Three charges in a plane, odd under reflection: a lower bound from the local energy, built term by term

Particles 1, 2 and 3 move in the xy plane with masses 1, 1 and 4 and charges −1, −1 and 4, and their centre of mass is at rest. The distances of 1 and 2 from 3 are a and b, and from each other u. Throughout, ∇² stands for Σ∇ᵢ²/mᵢ and ∇f·∇g for Σ∇ᵢf·∇ᵢg/mᵢ, summed over the moving particles. E is the lowest level with orbital angular momentum 0 whose spatial wave function is odd under y → −y. In units with ħ = 1, in which the Coulomb energy of unit charges at unit distance is 1,
  H = −∇²/2 + V, with V = −4/a − 4/b + 1/u.
A large variational calculation gives E ≈ −4.83296 (computed), and the continuum for this symmetry starts at −128/45 (the symmetry rules out s orbitals). The task is to prove a lower bound without a basis set.

Use Hylleraas's coordinates s = a + b, t = a − b and u. Let p = ab, and let c = (a² + b² − u²)/(2ab) be the cosine of the angle at 3. So V = 1/u − 4s/p, and the configurations are |t| ≤ u ≤ s. The Cartesian coordinates x₁, y₁, x₂, y₂ are measured from 3. The lowest state is unique and has no nodes beyond those that its symmetry forces, so it is χ times a function of s, t and u that is even in t, where χ = x₁y₂ − y₁x₂. As ∇²χ = 0, ∇²(χf) = χΔf, where Δf = ∇²f + 2∇χ·∇f/χ. Then
  |∇s|² = 5/2 + c/2, |∇t|² = 5/2 − c/2, |∇u|² = 2, ∇s·∇t = 0, ∇s·∇u = s(1 − c)/u, ∇t·∇u = t(1 + c)/u, Δs = 15s/(4p), Δt = −15t/(4p), Δu = 6/u.

The local energy of φ = χ exp(−S) is
  W = Hφ/φ = V + ΔS/2 − |∇S|²/2.
For any state ψ of this form, integration by parts gives ⟨ψ|H − W|ψ⟩ = ∫|∇ψ − ψ∇φ/φ|²/2 ≥ 0, so E ≥ inf W (Barta's inequality). Here S must be finite inside the region. It may have cusps, but no kink across a surface, which would add a delta function to W. W is concave in the coefficients of S, so optimizing them is a convex problem with one constraint for each configuration, and only a few constraints are active. Adding a multiple of f to S changes W at the rate Δf/2 − ∇S·∇f. It can raise the best bound by at most its coefficient times the sum of these rates, weighted by the active constraints' Lagrange multipliers. Limits are for ε → 0⁺. Where W diverges, the constraint is that its leading coefficient is not negative, and the rates are those of that coefficient. The rates use the printed coefficients. Multipliers and optimized values are only computed. The multipliers add up to 1, apart from those where W diverges, and negligible ones are left out. “Proved” means that W ≥ the bound, with its denominators cleared, was verified rigorously for all configurations by Bernstein subdivision. Proved bounds are rounded down, and the gaps and their percentages come from the bounds and E as printed.

Start with S = αs + βu, for which
  W = (3β + 1)/u − 5α²/4 − β² − αβs(1 − c)/u + (15α − 32)s/(8p) − α²c/4.
With β = 0 and α = 2.14, E ≥ −6.87 is proved, which leaves a gap of 2.0 to the computed E.
At the optimum, the active constraints are:
  (1) s = 2/ε, t = 1/ε, u = 1/ε (both far away, in line on the same side of 3): W → −3α²/2 − β², multiplier 1
  (2) s = 1 + ε, t = 1, u = 1 (particle 2 at 3, in line on the same side of 3): εW → 15α/4 − 8, multiplier 1.7

Each new term comes from a scan of simple ones, with constants sized from the variational wave function. Every candidate in turn is added, with all the coefficients roughly optimized, and one is picked by how much of the gap it closes, with a penalty for a long Δf. The other candidates shown are sampled afterwards, favouring those that gain, but leaving out any that beat it or nearly tie. Pairs of the candidates shown are tried too, though some may be skipped. A pair is kept only if it looks clearly better than those tried that include the term picked and have no tiny coefficient. The search also tries dropping a term that it added earlier, or changing any constant in it. These tries are reported only when they are adopted.

Round 1. About 100 candidates are tried for a term γf, including these:
  f = ln(5 + s² + t²), Δf = 4(50 + 7s² + 7t² + u²)/(5 + s² + t²)².
  f = u²/(2 + s²), Δf = 16/(2 + s²) + 8s²(c − 1)/(2 + s²)² − u²(5 + c)/(2 + s²)² − 15s²u²/(2p(2 + s²)²) + 4s²u²(5 + c)/(2 + s²)³.
  f = u²/(20 + s²), Δf = 16/(20 + s²) + 8s²(c − 1)/(20 + s²)² − u²(5 + c)/(20 + s²)² − 15s²u²/(2p(20 + s²)²) + 4s²u²(5 + c)/(20 + s²)³.
  f = t⁴/s³, Δf = 6t²(5 − c)/s³ + 6t⁴(5 + c)/s⁵ − 105t⁴/(4s³p).
  f = t²/(s + u), Δf = (5 − c)/(s + u) − 15t²/(2p(s + u)) − 2t²(5 + 2c)/(u(s + u)²) − 15st²/(4p(s + u)²) + 4st²(1 − c)/(u(s + u)³) + t²(9 + c)/(s + u)³.
  f = a²/(3 + a) + b²/(3 + b), Δf = 10/(3 + a) − 35a/(4(3 + a)²) + 5a²/(2(3 + a)³) + 10/(3 + b) − 35b/(4(3 + b)²) + 5b²/(2(3 + b)³).
  f = st²/(s² + t²), Δf = s(4s⁶ − 57s⁴t² + 2s⁴u² − 34s²t⁴ − 8s²t²u² + 27t⁶ + 6t⁴u²)/((s² + t²)³(s² − t²)).
With all the coefficients optimized again:
  f | rates at (1), (2) | weighted sum | best γ | bound
  ln(5 + s² + t²) | 0, 0 | 0 | no gain (meaning under about 1% of what is left to gain)
  u²/(2 + s²) | 0, −0.83 | −1.4 | no gain
  u²/(20 + s²) | 0, −0.017 | −0.029 | no gain
  t⁴/s³ | 1.2, −26 | −43 | −0.031 | −6.40
  t²/(s + u) | 0.71, −4.7 | −7.3 | −0.18 | −5.77
  a²/(3 + a) + b²/(3 + b) | −6.4, 0 | −6.4 | −1.1 | −5.27
  st²/(s² + t²) | 0.77, −1.9 | −2.5 | −0.27 | −6.21
Keep a²/(3 + a) + b²/(3 + b), so that S = αs + βu + γ(a²/(3 + a) + b²/(3 + b)).
With γ = −1.1, β = 0.23 and α = 2.3, E ≥ −5.29 is proved, which leaves a gap of 0.46.
At the optimum, the active constraint is:
  (1) s = 1.98, t = 1.04, u = 1.44 (72° apart as seen from 3): multiplier 1

Round 2. About 100 candidates are tried for a term δf, including these:
  f = t²/u, Δf = −2t²(3 + 2c)/u³ + (5 − c)/u − 15t²/(2up).
  f = ln(2 + s² + t²), Δf = 4(20 + 7s² + 7t² + u²)/(2 + s² + t²)².
  f = u²/(2 + u), Δf = 16/(2 + u) − 14u/(2 + u)² + 4u²/(2 + u)³.
  f = st²/(s² + t²).
  f = t²u/(5 + s)³, Δf = 2t²(5 + 2c)/(u(5 + s)³) + u(5 − c)/(5 + s)³ − 15t²u/(2p(5 + s)³) + 6st²(c − 1)/(u(5 + s)⁴) − 45st²u/(4p(5 + s)⁴) + 6t²u(5 + c)/(5 + s)⁵.
One more from the sample is left out, because its weighted sum of rates is unreliable.
With all the coefficients optimized again:
  f | rate at (1) | best δ | bound
  t²/u | −2.3 | −0.083 | −5.09
  ln(2 + s² + t²) | −0.52 | −0.13 | −5.22
  u²/(2 + u) | 0.20 | 0.77 | −5.13
  st²/(s² + t²) | −1.5 | −0.077 | −5.23
  t²u/(5 + s)³ | −0.0069 | −5.7 | −5.23
Keep t²/u, so that S = αs + βu + γ(a²/(3 + a) + b²/(3 + b)) + δt²/u.
With δ = −0.08, γ = −0.38, β = 0.16 and α = 2.03, E ≥ −5.1 is proved, which leaves a gap of 0.27.
At the optimum, the active constraints are:
  (1) s = 1.45, t = 0.03, u = 1.02 (89° apart as seen from 3): multiplier 0.57
  (2) s = 1.49, t = 0.28, u = 1.06 (89° apart as seen from 3): multiplier 0.23
  (3) s = 1/ε + 0.82, t = 1/ε, u = 1/ε (particle 1 far away, in line on the same side of 3): multiplier 0.2
Constraint (3) lies on s = 1/ε + ℓ, t = 1/ε, u = 1/ε for some ℓ, where
  W → (15α − 30δ − 32)/(4ℓ) + 5γ/(3 + 0.5ℓ) − 35γℓ/(16(3 + 0.5ℓ)²) + 5γℓ²/(16(3 + 0.5ℓ)³) − 3(α + γ/2 + γℓ/(2(3 + 0.5ℓ)) − γℓ²/(8(3 + 0.5ℓ)²))²/2 − (β + γ/2 + δ − γℓ/(2(3 + 0.5ℓ)) + γℓ²/(8(3 + 0.5ℓ)²))².

Round 3. About 90 candidates are tried for a term ηf, including these:
  f = t⁴/s³.
  f = ln(10 + u²), Δf = 16/(10 + u²) − 8u²/(10 + u²)².
  f = t²/(s + u).
  f = ln(3 + s + u), Δf = 6/(u(3 + s + u)) + 15s/(4p(3 + s + u)) − (9 + c)/(2(3 + s + u)²) + 2s(c − 1)/(u(3 + s + u)²).
  f = ln(0.5 + s), Δf = 15s/(4p(0.5 + s)) − (5 + c)/(2(0.5 + s)²).
  f = ln(20 + s²), Δf = (5 + c)/(20 + s²) + 15s²/(2p(20 + s²)) − 2s²(5 + c)/(20 + s²)².
  f = u²/s, Δf = 4(3 + c)/s + u²(5 + c)/s³ − 15u²/(4sp).
With all the coefficients optimized again:
  f | rates at (1), (2), (3) | weighted sum | best η | bound
  t⁴/s³ | 0.0044, 0.34, −15 | −2.9 | −0.0075 | −5.082
  ln(10 + u²) | 0.14, 0.13, 0 | 0.11 | 0.76 | −5.036
  t²/(s + u) | 1.01, 0.793, −4.27 | −0.096 | −0.063 | −5.089
  ln(3 + s + u) | −0.094, −0.091, 0 | −0.075 | −0.57 | −5.076
  ln(0.5 + s) | −0.23, −0.20, 0 | −0.18 | −0.044 | −5.086
  ln(20 + s²) | 0.12, 0.12, 0 | 0.096 | 0.39 | −5.070
  u²/s | 0.71, 0.65, 1.1 | 0.77 | 0.13 | −5.019
Keep u²/s, so that S = αs + βu + γ(a²/(3 + a) + b²/(3 + b)) + δt²/u + ηu²/s.
With η = 0.13, δ = −0.06, γ = −0.55, β = −0.06 and α = 2.19, E ≥ −5.023 is proved, which leaves a gap of 0.19.
At the optimum, the active constraints are:
  (1) s = 1.82, t = 0.27, u = 1.1 (73° apart as seen from 3): multiplier 0.77
  (2) s = 1.27, t = 0.71, u = 1.27 (in line on opposite sides of 3): multiplier 0.14
  (3) s = 1/ε + 0.53, t = 1/ε, u = 1/ε (particle 1 far away, in line on the same side of 3): multiplier 0.09

Round 4. About 90 candidates are tried for a term ζf, including these:
  f = t²/s, Δf = (5 − c)/s + t²(5 + c)/s³ − 45t²/(4sp).
  f = u³/s², Δf = 6u(3 + 2c)/s² + 3u³(5 + c)/s⁴ − 15u³/(2s²p).
  f = su²/(5 + s² + t²).
  f = t²/(2 + t²), Δf = (5 − c)/(2 + t²) − 15t²/(2p(2 + t²)) + 5t²(c − 5)/(2 + t²)² + 15t⁴/(2p(2 + t²)²) + 4t⁴(5 − c)/(2 + t²)³.
  f = ln(5 + a²) + ln(5 + b²), Δf = 10/(5 + a²) − 5a²/(5 + a²)² + 10/(5 + b²) − 5b²/(5 + b²)².
With all the coefficients optimized again:
  f | rates at (1), (2), (3) | weighted sum | best ζ | bound
  t²/s | 1.2, −3.4, −16 | −0.99 | −0.011 | −5.013
  u³/s² | 2.3, −14, −3.1 | −0.47 | −0.091 | −4.989
  su²/(5 + s² + t²) | 0.43, 0.44, 3.6 | 0.72 | 0.21 | −4.932
  t²/(2 + t²) | 0.81, −1.8, 0 | 0.37 | 0.0096 | −5.017
  ln(5 + a²) + ln(5 + b²) | −0.015, 0.86, 0.70 | 0.17 | 0.074 | −5.011
Keep su²/(5 + s² + t²), so that S = αs + βu + γ(a²/(3 + a) + b²/(3 + b)) + δt²/u + ηu²/s + ζsu²/(5 + s² + t²).
With ζ = 0.2, η = 0.14, δ = −0.06, γ = −0.5, β = −0.18 and α = 2.156, E ≥ −4.935 is proved, which leaves a gap of 0.10.
At the optimum, the active constraints are:
  (1) s = 2.06, t = 0.87, u = 1.35 (67° apart as seen from 3): multiplier 0.63
  (2) s = 2.37, t = 1.13, u = 2.37 (in line on opposite sides of 3): multiplier 0.16
  (3) s = 1.69, t = 0, u = 0.85 (60° apart as seen from 3): multiplier 0.15
  (4) s = 0.42, t = 0.19, u = 0.42 (in line on opposite sides of 3): multiplier 0.04
  (5) s = 2.3, t = 0, u = 2.3 (in line on opposite sides of 3): multiplier 0.02
Constraint (5) lies on s = u, t = 0, where
  W = 3(5α + 2β + 2δ − η − 10)/(2u) + 10γ/(3 + 0.5u) − 35γu/(8(3 + 0.5u)²) + 5γu²/(8(3 + 0.5u)³) + 39ζu/(2(5 + u²)) − 32ζu³/(5 + u²)² + 8ζu⁵/(5 + u²)³ − (α + β + η + γu/(3 + 0.5u) − 0.25γu²/(3 + 0.5u)² + 3ζu²/(5 + u²) − 2ζu⁴/(5 + u²)²)².

Round 5. About 55 candidates are tried for a term κf, including these:
  f = ln(5 + s² + t²).
  f = t²u/s², Δf = 2t²(3 + 4c)/(s²u) + u(5 − c)/s² + 3t²u(5 + c)/s⁴ − 15t²u/(s²p).
  f = t², Δf = 5 − 15t²/(2p) − c. It makes ε²W → −4κ² at s = 2/ε, t = 1/ε, u = 1/ε, so κ = 0.
  f = ln(0.5 + s).
  f = ln(2 + s), Δf = 15s/(4p(2 + s)) − (5 + c)/(2(2 + s)²).
  f = ln(2 + s²), Δf = (5 + c)/(2 + s²) + 15s²/(2p(2 + s²)) − 2s²(5 + c)/(2 + s²)².
With all the coefficients optimized again:
  f | rates at (1), (2), (3), (4), (5) | weighted sum | best κ | bound
  ln(5 + s² + t²) | −0.37, −0.10, −0.0042, 3.1, −0.12 | −0.13 | −0.14 | −4.919
  t²u/s² | 0.73, −0.53, 0.67, −7.7, 1.3 | 0.19 | no gain
  ln(0.5 + s) | −0.51, −0.15, −0.70, 19, −0.45 | 0.30 | 0.081 | −4.923
  ln(2 + s) | −0.28, −0.074, −0.34, 7.4, −0.26 | 0.052 | 0.15 | −4.930
  ln(2 + s²) | −0.67, −0.18, −0.72, 7.8, −0.69 | −0.26 | −0.18 | −4.907
Keep ln(2 + s²), so that S = αs + βu + γ(a²/(3 + a) + b²/(3 + b)) + δt²/u + ηu²/s + ζsu²/(5 + s² + t²) + κ ln(2 + s²).
With κ = −0.18, ζ = 0.2, η = 0.13, δ = −0.064, γ = −0.451, β = −0.162 and α = 2.25, E ≥ −4.911 is proved, which leaves a gap of 0.078.

So far, S = 2.25s − 0.162u − 0.451(a²/(3 + a) + b²/(3 + b)) − 0.064t²/u + 0.13u²/s + 0.2su²/(5 + s² + t²) − 0.18 ln(2 + s²)
gives E ≥ −4.911. The gap is 3.8% of the first one, and 3.9% of the binding energy. Optimized, all the terms give −4.907, and leaving out one that was added earlier would give:
  without a²/(3 + a) + b²/(3 + b): −5.46
  without t²/u: −5.06
  without u²/s: −5.002
  without su²/(5 + s² + t²): −5.012

The search went further. Those steps are left out, as each gained little or was not proved, but they did lead to a better bound. The best one proved is E ≥ −4.891, which leaves a gap of 0.058, and comes from
  S = 2.233s − 0.276u − 0.45(a²/(3 + a) + b²/(3 + b)) − 0.05t²/u + 0.268u²/s + 0.2su²/(5 + s² + t²) − 0.12 ln(2 + s²) − 0.06u³/s² − 0.06st²/(5 + s² + t²).